Is there a complete gap above band 2 of a square lattice with plane group p4gm?

An atom in the infinite continuum has H = −∇² + V with

V = −10 cos x cos y − 2.5 (sin 4x sin y − sin x sin 4y).

Lengths are in units of a/2π and energies of (2πħ/a)²/2m, for a square of side a. Reciprocal vectors G = (h, j) have integer entries, and |G|² = h² + j². Bound Δ = min E₃(k) − max E₂(k), over the whole Brillouin zone of the primitive cell.

Bounds are rounded outwards (lower ones down, upper ones up), and squared distances are rounded up. Percentages and bounds on Δ come from the printed numbers, unless marked “before rounding” or “by slope”.

Term by term V ≥ −(10×1 + 2.5×2) = −15, and subdividing the cell proves V ≥ v = −10.1. Treated as separate oscillators (uncertified), the wells give Δ ≈ 4.5.

well at (in units of π) | per primitive cell | V | curvatures κ | quanta √(2κ) | lowest level
(0, 0) | 2 | −10.0 | 10.0, 10.0 | 4.47, 4.47 | −5.5
(0.60, 0.40) | 4 | −3.6 | 25.6, 48.2 | 7.16, 9.82 | 4.9

Symmetry and time reversal leave 1/8 of the zone, a triangle with corners Γ = (0, 0), X = (1/2, 0) and M = (1/2, 1/2), where |k|² ≤ 1/2. Plane waves up to a cutoff give upper bounds. On the rest H(k) ≥ d(G) = (|G| − |k|max)² − 10.1. If every d exceeds −2, subtracting Σ V|G⟩⟨G|V/(d + 2) over them (Schur) gives a lower matrix, whose levels below −2 are lower bounds at every k. Where a coarse search puts the edges, the two matrices give:

G² up to | waves | least d | E₂ at Γ | E₃ at M
2 | 9 | (√4 − 0.707)² − 10.1 ≈ −8.4 | ≤ −3.99, no lower bound | ≤ 1.07, no lower bound
5 | 21 | (√8 − 0.707)² − 10.1 ≈ −5.6 | ≤ −5.35, no lower bound | ≤ −1.15, no lower bound
13 | 45 | (√16 − 0.707)² − 10.1 ≈ 0.7 | [−6.03, −5.78] | [−3.28, −1.94]
29 | 97 | (√32 − 0.707)² − 10.1 ≈ 14.4 | [−5.8437, −5.8343] | [−2.167, −2.144]
53 | 177 | (√58 − 0.707)² − 10.1 ≈ 37.6 | [−5.83915, −5.83900] | [−2.15469, −2.15422]

With 177 waves, the symmetry points and corners show that Δ ≤ −2.15 + 5.84 = 3.69:

k | levels for V = 0 | lower bands, roughly | E₂ | E₃
Γ | 0, 1 (×4) | −5.8 | [−5.84, −5.83] | [−2.16, −2.14]
X | 1/4 (×2), 5/4 (×4) | −5.8 | [−5.85, −5.84] | [−2.10, −2.09]
M | 1/2 (×4) | −5.8 | [−5.85, −5.84] | [−2.16, −2.15]

In between, use that H(k) − |k|² is affine in k. Cut the domain into six cells and freeze the two lowest states of each centre. Their top Ritz value is at least E₂ and convex in k, so the corners prove E₂ ≤ −5.80:

corners | top Ritz value there
Γ, (1/4, 0), (1/8, 1/8) | −5.82, −5.82, −5.83
(1/8, 1/8), (1/4, 0), (1/4, 1/4) | −5.83, −5.82, −5.82
(1/4, 0), (3/8, 1/8), (1/4, 1/4) | −5.82, −5.83, −5.82
(1/4, 0), X, (3/8, 1/8) | −5.82, −5.82, −5.83
(1/4, 1/4), X, (1/2, 1/4) | −5.80, −5.80, −5.83
(1/4, 1/4), (1/2, 1/4), M | −5.80, −5.83, −5.80

For E₃, cut the domain afresh, and in each cell add to the lower matrix a large multiple of the projector on the centre's two lowest states. That has rank two, so the least eigenvalue μ is still at most E₃. For any point c, μ − |k − c|² is concave in k, so its least value at the corners bounds the whole cell. With rounded entries this gives E₃ ≥ −2.21:

corners | μ there | c | squared distance to c | least difference
Γ, (1/4, 0), (1/8, 1/8) | −2.17, −2.16, −2.16 | (0.11, 0) | 0.02, 0.02, 0.02 | −2.19
(1/8, 1/8), (1/4, 0), (1/4, 1/4) | −2.16, −2.16, −2.16 | (0.25, 0.12) | 0.02, 0.02, 0.02 | −2.18
(1/4, 0), X, (1/4, 1/4) | −2.15, −2.13, −2.19 | (0.31, 0.19) | 0.04, 0.08, 0.01 | −2.21
(1/4, 1/4), X, (1/2, 1/4) | −2.19, −2.13, −2.16 | (0.32, 0.19) | 0.01, 0.07, 0.04 | −2.20
(1/4, 1/4), (1/2, 1/4), (3/8, 3/8) | −2.16, −2.16, −2.16 | (0.38, 0.25) | 0.02, 0.02, 0.02 | −2.18
(3/8, 3/8), (1/2, 1/4), M | −2.16, −2.16, −2.17 | (0.5, 0.39) | 0.02, 0.02, 0.02 | −2.19

Conversely, E₂ ≥ −5.83915 at Γ and E₃ ≤ −2.15422 at M, so Δ ≤ 3.68493. The slack is the distance to that, as a share of its size. Now bisect the worst cell repeatedly, each half keeping its parent's bound if that is better. Here the corner values and distances aren't rounded. For comparison, the last column uses only that √(E + 10.1) has slope at most 1 in k, with at least as many cells.

cells | max E₂ ≤ | min E₃ ≥ | Δ ≥ | slack | time | Δ ≥, by slope
1 + 1 | −5.69 | −2.41 | 3.28 | 11% | 18 ms | 0.05
6 + 6 | −5.806 | −2.195 | 3.611 | 2.0% | 0.1 s | 1.88
24 + 24 | −5.833 | −2.161 | 3.672 | 0.35% | 0.6 s | 2.78
100 + 100 | −5.83865 | −2.15471 | 3.68394 | 0.027% | 2.7 s | 3.24

So 3.68394 ≤ Δ ≤ 3.68493, and the gap is complete. Before rounding, the cutoff's uncertainty in the two levels behind the upper bound makes up 61% of this interval. The cells that could still hold the edges are too spread out to locate them. The oscillator estimate is about 1.2 times the gap.

The same proof at other depths gives:

V scaled by | max E₂ | min E₃ | Δ
0.25 | [−0.43, −0.42] | [0.65, 0.66] | [1.07, 1.09]
0.5 | [−2.10, −2.09] | [0.11, 0.12] | [2.20, 2.22]
0.75 | [−3.93, −3.91] | [−0.88, −0.87] | [3.03, 3.06]
1 | [−5.83915, −5.83865] | [−2.15471, −2.15422] | [3.68394, 3.68493]